Bounds on the lowest ²Σu⁺ and ⁴Πg levels of B₂⁷⁺ at R = 0.6 bohr

Three electrons move in the continuum around fixed nuclei: B(1) and B(2) are a distance R apart, where R = 0.6. In atomic units Ĥ = h₁ + h₂ + h₃ + 1/r₁₂ + 1/r₁₃ + 1/r₂₃, with h = −∇²/2 − 5/r_B(1) − 5/r_B(2). Energies omit the nuclear repulsion, 25/0.6 ≈ 41.667. The point group is D∞h, of whose rotations about the z axis only multiples of 45° are used to sort the states. In each of the sectors ²Σu⁺ (transforming like z) and ⁴Πg (transforming like xz), the levels are E₀ ≤ E₁ ≤ …, with each multiplet counted once. Enclose E₀.

Bounds are rounded outwards (lower ones and ρ down, upper ones up). Percentage gaps come from the printed numbers.

The simplest bound unites the centres. With the hydrogen-like g_A = −∇²/2 − 10/r_A, h = (1/2)g_B(1) + (1/2)g_B(2), so dropping the repulsion and filling each g's shells gives at least −112.5 for doublets (1s² 2s) and −75 for quartets (1s 2s 2p). The states of h below −2.36 are counted by the eigenvalues above 1 of its Birman–Schwinger kernel. Expanding that in 1300 Sturmians, with a bound on the rest, shows that eigenvalue number 31 is at most 0.969, so there are only 30: 6×σg + 4×σu + 4×πu + 2×πg + 2×δg + δu + φu. Gaussian orbitals |i⟩ approximate those, and 2×σg + σu + πg + πu more allow for correlation. Bounds on their residuals prove h ≥ Σ eᵢ|i⟩⟨i| − 2.36(1 − P), where P projects on all 37. These are the main ones used below, with their radius about the centre of charge and their e:

orbital | √⟨r²⟩ | e
1σg | 0.388 | −22.774
1σu | 0.470 | −17.537
1πu | 0.719 | −9.662
2σg | 1.01 | −7.973
2σu | 1.2 | −6.330
1πg | 1.1 | −5.743
1δg | 1.2 | −5.098
2πu | 1.6 | −4.687
3σu | 2.3 | −3.385
4σu | 1.8 | −3.223
3πu | 1.8 | −3.193
4πu | 2.8 | −2.752

Without repulsion a configuration has its bare energy, the sum of its e. Bazley's projection restores part of the repulsion: by Cauchy–Schwarz, 1/r₁₂ is at least the operator that is (Q r₁₂ Q)⁻¹ on a set Q of orbital pairs and 0 elsewhere. One use of it is to split Ĥ into pairs, as half the sum of hᵢ + hⱼ + 2/rᵢⱼ. Each term is then above −37.187 (³Σu⁺) as a triplet and −40.914 (¹Σg⁺) as a singlet. That gives (3/4)(−37.187 − 40.914) ≥ −58.576 for doublets, which have on average 3/2 pairs of each kind, and (3/2)(−37.187) ≥ −55.781 for quartets, whose three pairs are all triplets. With the three projected repulsions kept together, a state with an electron outside P is only known to lie above the other two electrons' bound plus that electron's −2.36. That is a ceiling on the bounds, at −43.156 − 2.36 = −45.516 for doublets and −38.735 − 2.36 = −41.095 for quartets. With all pairs in Q, the sectors with the lowest bounds are:

sector | lowest configuration | bare | configurations | E₀ ≥
²Σu⁺ | (1σg)² 1σu | −22.774 − 22.774 − 17.537 = −63.085 | 949 | −56.879
²Σg⁺ | 1σg (1σu)² | −22.774 − 17.537 − 17.537 = −57.848 | 984 | −51.908
²Πu | (1σg)² 1πu | −22.774 − 22.774 − 9.662 = −55.210 | 1438 | −49.975
²Πg | (1σg)² 1πg | −22.774 − 22.774 − 5.743 = −51.291 | 1378 | −46.928
²Δg | (1σg)² 1δg | −22.774 − 22.774 − 5.098 = −50.646 | 1068 | −46.566
⁴Πg | 1σg 1σu 1πu | −22.774 − 17.537 − 9.662 = −49.973 | 656 | −45.649
⁴Σu⁺ | 1σg 1σu 2σg | −22.774 − 17.537 − 7.973 = −48.284 | 410 | −44.553
⁴Σg⁺ | 1σg 1σu 2σu | −22.774 − 17.537 − 6.330 = −46.641 | 387 | −43.227
⁴Πu | 1σg 1σu 1πg | −22.774 − 17.537 − 5.743 = −46.054 | 657 | −42.528
⁴Δu | 1σg 1σu 1δg | −22.774 − 17.537 − 5.098 = −45.409 | 475 | −42.164

The next bare energies in ²Σu⁺ are (1σg)² 2σu at −51.878, (1σg)² 3σu at −48.933 and (1σg)² 4σu at −48.771. The next bare energies in ⁴Πg are 1σg 1σu 2πu at −44.998, 1σg 1σu 3πu at −43.504 and 1σg 1σu 4πu at −43.063. With Q limited to pairs of the lowest orbitals (12 s in all), the ceiling and the first two levels' bounds are:

orbitals | ²Σu⁺ ceiling | E₀ ≥ | E₁ ≥ | ⁴Πg ceiling | E₀ ≥ | E₁ ≥
2 | −45.778 | −57.545 | −49.749 | −41.235 | −48.538 | −43.563
4 | −45.762 | −57.528 | −49.733 | −41.235 | −46.036 | −43.563
5 | −45.715 | −57.452 | −49.686 | −41.214 | −46.001 | −43.542
7 | −45.703 | −57.360 | −47.934 | −41.189 | −45.970 | −43.517
13 | −45.696 | −57.346 | −47.920 | −41.187 | −45.880 | −42.160
17 | −45.680 | −57.299 | −47.862 | −41.175 | −45.863 | −42.144
30 | −45.671 | −57.285 | −47.853 | −41.172 | −45.836 | −42.105
32 | −45.639 | −57.094 | −47.743 | −41.114 | −45.769 | −42.046
37 | −45.516 | −56.879 | −47.608 | −41.095 | −45.649 | −41.957

For a normalized ψ of K symmetrized correlated Gaussians, λ = ⟨Ĥ⟩ is an upper bound and r = (Ĥ − λ)ψ is the residual. If λ < ρ ≤ E₁, then (Ĥ − E₀)(Ĥ − ρ) ≥ 0, which gives Temple's E₀ ≥ λ − ‖r‖²/(ρ − λ). Even with half its kinetic energy, h is certified to stay above −36. So with T the electrons' kinetic energy and any s > 0, Ĥ + c ≥ (T + s)/2 for c = 108 + s/2. Dividing the product by Ĥ + c discounts the residual's short wavelengths, and gives the weighted bound E₀ ≥ λ − μ(ρ + c)/(ρ − λ) for a certified μ ≥ 2⟨r|(T + s)⁻¹|r⟩. Both norms are rounded up far enough to cover the rounding of λ.

²Σu⁺ has ρ = −47.61, s = 20 and c = 118:

K | λ | ‖r‖² | μ | Temple's bound | weighted bound | seconds
4 | −55.962 | 343 | 0.897 | −97.1 | −63.522 | 0.2
8 | −56.345 | 253 | 0.348 | −85.4 | −59.150 | 0.4
16 | −56.468 | 154 | 0.128 | −73.9 | −57.486 | 1
32 | −56.518 | 86.5 | 0.0295 | −66.23 | −56.752 | 2.9
64 | −56.5289 | 45.5 | 0.00610 | −61.64 | −56.5771 | 11
128 | −56.53098 | 18.8 | 0.000967 | −58.64 | −56.53862 | 37
256 | −56.53129 | 9.23 | 0.000164 | −57.57 | −56.53259 | 150

In the last row ρ − λ = 8.92129, so the weighted bound subtracts 0.000164·70.39/8.92129 ≤ 0.00130.

⁴Πg has ρ = −41.96, s = 20 and c = 118 (its Gaussians also reach ⁴Φg, which Bazley's bound puts above −41.095):

K | λ | ‖r‖² | μ | Temple's bound | weighted bound | seconds
2 | −44.670 | 375 | 1.37 | −183.1 | −83.111 | 0.2
4 | −45.189 | 263 | 0.566 | −126.7 | −58.518 | 0.3
8 | −45.440 | 169 | 0.210 | −94.1 | −50.029 | 0.7
16 | −45.532 | 113 | 0.0591 | −77.2 | −46.791 | 2.0
32 | −45.555 | 55.2 | 0.0138 | −61.0 | −45.847 | 6.1
64 | −45.5607 | 29.2 | 0.00328 | −53.68 | −45.6300 | 21
128 | −45.5618 | 12.6 | 0.000784 | −49.07 | −45.5784 | 75

In the last row ρ − λ = 3.6018, so the weighted bound subtracts 0.000784·76.04/3.6018 ≤ 0.0166.

Here are the lower bounds together. In brackets is each one's gap to the best upper bound, relative to the ionization energy (the ion's ground energy, from a separate trial function, less this level's upper bound: −43.008 + 56.531 = 13.523 for ²Σu⁺) and the mean electron repulsion (4.256 for ⁴Πg).

method | ²Σu⁺ | ⁴Πg
united centres | −112.5 (414%) | −75 (692%)
bare | −63.085 (48%) | −49.973 (104%)
pairs | −58.576 (15%) | −55.781 (240%)
Bazley, 37 orbitals | −56.879 (2.6%) | −45.649 (2.0%)
Temple | −57.57 (7.7%) | −49.07 (82%)
weighted | −56.53259 (0.0096%) | −45.5784 (0.39%)
E₀ ∈ | [−56.53259, −56.53129] | [−45.5784, −45.5618]

⁴Πg − ²Σu⁺ is in [10.95289, 10.97079], and the first row whose bound on ⁴Πg proves that order is "bare". Adding at least 41.666 for the centres puts ²Σu⁺ above −14.867, at least 19.605 above separated ground-state B³⁺ + B⁴⁺ (at most −(5 − 5/16)² − 25/2 ≤ −34.472, by a screened 1s² trial function). The lowest doublet is ²Σu⁺, as the same methods give ²Σg⁺ ≥ −51.908, ²Πu ≥ −49.975, ²Πg ≥ −46.928 and at least −46.566 in every other sector. The lowest quartet is ⁴Πg, as the same methods give ⁴Σu⁺ ≥ −44.553, ⁴Σg⁺ ≥ −43.227, ⁴Πu ≥ −42.528 and at least −42.164 in every other sector. The last trial functions have these means, which are not bounds (Σ runs over the electrons or their pairs, and equivalent centres are averaged):

state | kinetic energy | r₁₂ | Σ1/rᵢⱼ | Σ1/r_B(1)
²Σu⁺ | 38.468 | 0.614 | 6.335 | 10.133
⁴Πg | 34.348 | 0.823 | 4.256 | 8.417